Freezing one spin at a time: a lower bound for the dication of [10]annulene in the Hubbard model

The neutral parent is C₁₀H₁₀, with the SMILES C1=CC=CC=CC=CC=C1. Its 10 carbons, numbered in that order, have one π orbital each, and the 10 bonds are 1–2–…–10 and 1–10. The Hamiltonian is H = −t Σ hᵢⱼ + U Σ nᵢ↑nᵢ↓, where hᵢⱼ = Σσ (c†ᵢσ cⱼσ + h.c.) hops along a bond. Here t = 1 and U = 2, so energies are in units of t.

We bound E₀, the lowest energy of this finite lattice model with eight π electrons, from below using only 10×10 matrices.

Bounds are rounded outwards (lower ones down, upper ones up), unless marked “about”. Percentages come from the printed numbers.

The Hückel levels are ±2, ±1.618 (twice) and ±0.618 (twice), so eight free electrons leave an open shell, with two in the two orbitals at −0.618. Minimizing the one-body part and the interaction separately gives about −11.71. From above, the best determinant found, with Sᶻ = 1, gives −8.708 and a Lanczos vector of spin 1 over 44,100 determinants gives E₀ ≤ −9.224, a correlation energy of 0.516.

Every multiplet has a state with four electrons of each spin. Write H = H↑ + H↓, where H↑ has the up spins' one-body terms and half of the interaction. The down electrons don't move in H↑ (a Falicov–Kimball model), so its minimum is found by freezing them on four atoms, raising those by 1, and filling the lowest four levels. H↓ has the same minimum. There are 210 patterns, in 16 symmetry classes, and all were bounded in interval arithmetic in <0.01 s. These are the lowest eight and the highest two. A bond is cut if just one of its ends holds a frozen electron.

frozen on | equivalent patterns | bonds cut | moving electrons there | energy ≥
{1, 3, 6, 8} | 5 | 8 | 0.86 | −4.7987
{1, 3, 4, 6} | 10 | 6 | 0.85 | −4.7812
{1, 3, 5, 8} | 10 | 8 | 0.87 | −4.7585
{1, 2, 4, 7} | 20 | 6 | 0.85 | −4.7550
{1, 2, 4, 6} | 20 | 6 | 0.87 | −4.7383
{1, 2, 4, 5} | 10 | 4 | 0.83 | −4.7144
{1, 2, 6, 7} | 5 | 4 | 0.85 | −4.7079
{1, 2, 5, 7} | 20 | 6 | 0.87 | −4.7023
{1, 2, 3, 4} | 10 | 2 | 1.16 | −4.5532
{1, 2, 5, 6} | 10 | 4 | 1.06 | −4.5520

With {1, 3, 6, 8} frozen, the filled levels are −1.675, −1.414, −1.170 and −0.539, and the next is 0.000. No pattern cuts more than its eight bonds. Before rounding, the filled levels add up to the table's first energy, so E₀ ≥ 2×(−4.7987) = −9.5974. That closes 85% of the distance from −11.71 to the upper bound and leaves 72% of the correlation energy. A term Σ wᵢ(nᵢ↑ − nᵢ↓) can be moved from one half to the other, but all atoms are equivalent and the bound is concave in w, so that gains nothing. For other U and electron numbers N the same steps give:

U | N | a lowest pattern at w = 0 | bonds cut | E₀ ≥ | E₀ ≤ (determinant)
−4 | 8 | {1, 3, 6, 8} | 8 | −21.943 | −19.932
0.5 | 8 | {1, 3, 6, 8} | 8 | −11.100 | −10.958
4 | 8 | {1, 3, 4, 6} | 6 | −8.201 | −6.288
8 | 8 | {1, 2, 6, 7} | 4 | −7.036 | −4.370
16 | 8 | {1, 2, 3, 4} | 2 | −6.474 | −3.778
2 | 6 | {1, 2, 5} | 4 | −9.199 | −8.672
2 | 10 | {1, 3, 5, 7, 9} | 10 | −9.078 | −7.944